Matching powers in a factorization for a sextic potential in three dimensions

(a) A particle in three dimensions has H = −∇² + V with V = r⁶/4 + 2r⁴ − 3r²/2 (ħ²/2m = 1). E₀ is its lowest energy with angular momentum ℓ = 3. Choose the factorization so as to cancel as much of V as possible. Does it give E₀ exactly?
(b) As in (a), with V = r⁶ + 4r⁴ − 7r².
(c) As in (a), with V = 9r⁶ + 12r⁴ − 29r².

Bounds are rounded outwards (lower ones down, upper ones up). Percentages come from the rounded numbers as printed.

(a) Writing ψ = r³Yf(r), with Y a spherical harmonic, makes f a radial function in 9 dimensions, with ∇²f = f″ + 8f′/r and weight r⁸.

For real W(r), integrating ‖f′ + Wf‖² by parts gives H = A†A + U, with A = d/dr + W and U = V + div W − W², where div W = W′ + 8W/r (it is enough to treat f that vanish near r = 0). As A†A ≥ 0, E₀ ≥ inf U, and a number lies under U if the difference can be written with no negative term. Take W = ar³ + br, and cancel the coefficients in U of
  r⁶: 1/4 − a² = 0, take a = 1/2
  r⁴: 2 − 2ab = 2 − b = 0, so b = 2

With W = r³/2 + 2r,
  div W = 11r²/2 + 18 and W² = r⁶/4 + 2r⁴ + 4r²
  U = 18
is constant. A annihilates χ = exp(−∫W), and χ = e^(−r⁴/8 − r²) has finite energy. So E₀ = 18 exactly.

For comparison: the state f = e^(−ar²/2) has ⟨rⁿ⁺²⟩/⟨rⁿ⟩ = (n + 9)/(2a), and kinetic energy 9a/2. So ⟨H⟩ = 9a/2 + 1287/(32a³) + 99/(2a²) − 27/(4a), which has a minimum near a = 2.98, and a = 3 gives E₀ ≤ 27/2 + 143/96 + 11/2 − 9/4 = 1751/96 < 18.24. That is too high by 1.3% of the height above the bottom of the well (18.3).

(b) Take W = ar³ + br, and cancel the coefficients in U of
  r⁶: 1 − a² = 0, take a = 1
  r⁴: 4 − 2ab = 4 − 2b = 0, so b = 2

With W = r³ + 2r,
  div W = 11r² + 18 and W² = r⁶ + 4r⁴ + 4r²
  U = 18
is constant. A annihilates χ = exp(−∫W), and χ = e^(−r⁴/4 − r²) has finite energy. So E₀ = 18 exactly.

For comparison: take f = φ = r² e^(−5r²/2), so that f′/φ = 2/r − 5r. Averaging over the normalized φ², ⟨rⁿ⁺²⟩/⟨rⁿ⟩ = (n + 13)/10, so ⟨1/r²⟩ = 10/11, ⟨r²⟩ = 13/10, ⟨r⁴⟩ = 39/20 and ⟨r⁶⟩ = 663/200. Then
  kinetic = ⟨25r² − 20 + 4/r²⟩ = 65/2 − 20 + 40/11 = 355/22
  potential = ⟨r⁶ + 4r⁴ − 7r²⟩ = 663/200 + 39/5 − 91/10 = 403/200
and E₀ ≤ 355/22 + 403/200 = 39933/2200 < 18.1514. That is too high by 0.73% of the height above the bottom of the well (20.6).

(c) Take W = ar³ + br, and cancel the coefficients in U of
  r⁶: 9 − a² = 0, take a = 3
  r⁴: 12 − 2ab = 12 − 6b = 0, so b = 2

With W = 3r³ + 2r,
  div W = 33r² + 18 and W² = 9r⁶ + 12r⁴ + 4r²
  U = 18
is constant. A annihilates χ = exp(−∫W), and χ = e^(−3r⁴/4 − r²) has finite energy. So E₀ = 18 exactly.

For comparison: take f = φ = r² e^(−15r²/4), so that f′/φ = 2/r − 15r/2. Averaging over the normalized φ², ⟨rⁿ⁺²⟩/⟨rⁿ⟩ = (n + 13)/15, so ⟨1/r²⟩ = 15/11, ⟨r²⟩ = 13/15, ⟨r⁴⟩ = 13/15 and ⟨r⁶⟩ = 221/225. Then
  kinetic = ⟨225r²/4 − 30 + 4/r²⟩ = 195/4 − 30 + 60/11 = 1065/44
  potential = ⟨9r⁶ + 12r⁴ − 29r²⟩ = 221/25 + 52/5 − 377/15 = −442/75
and E₀ ≤ 1065/44 − 442/75 = 60427/3300 < 18.32. That is too high by 1.1% of the height above the bottom of the well (29.3).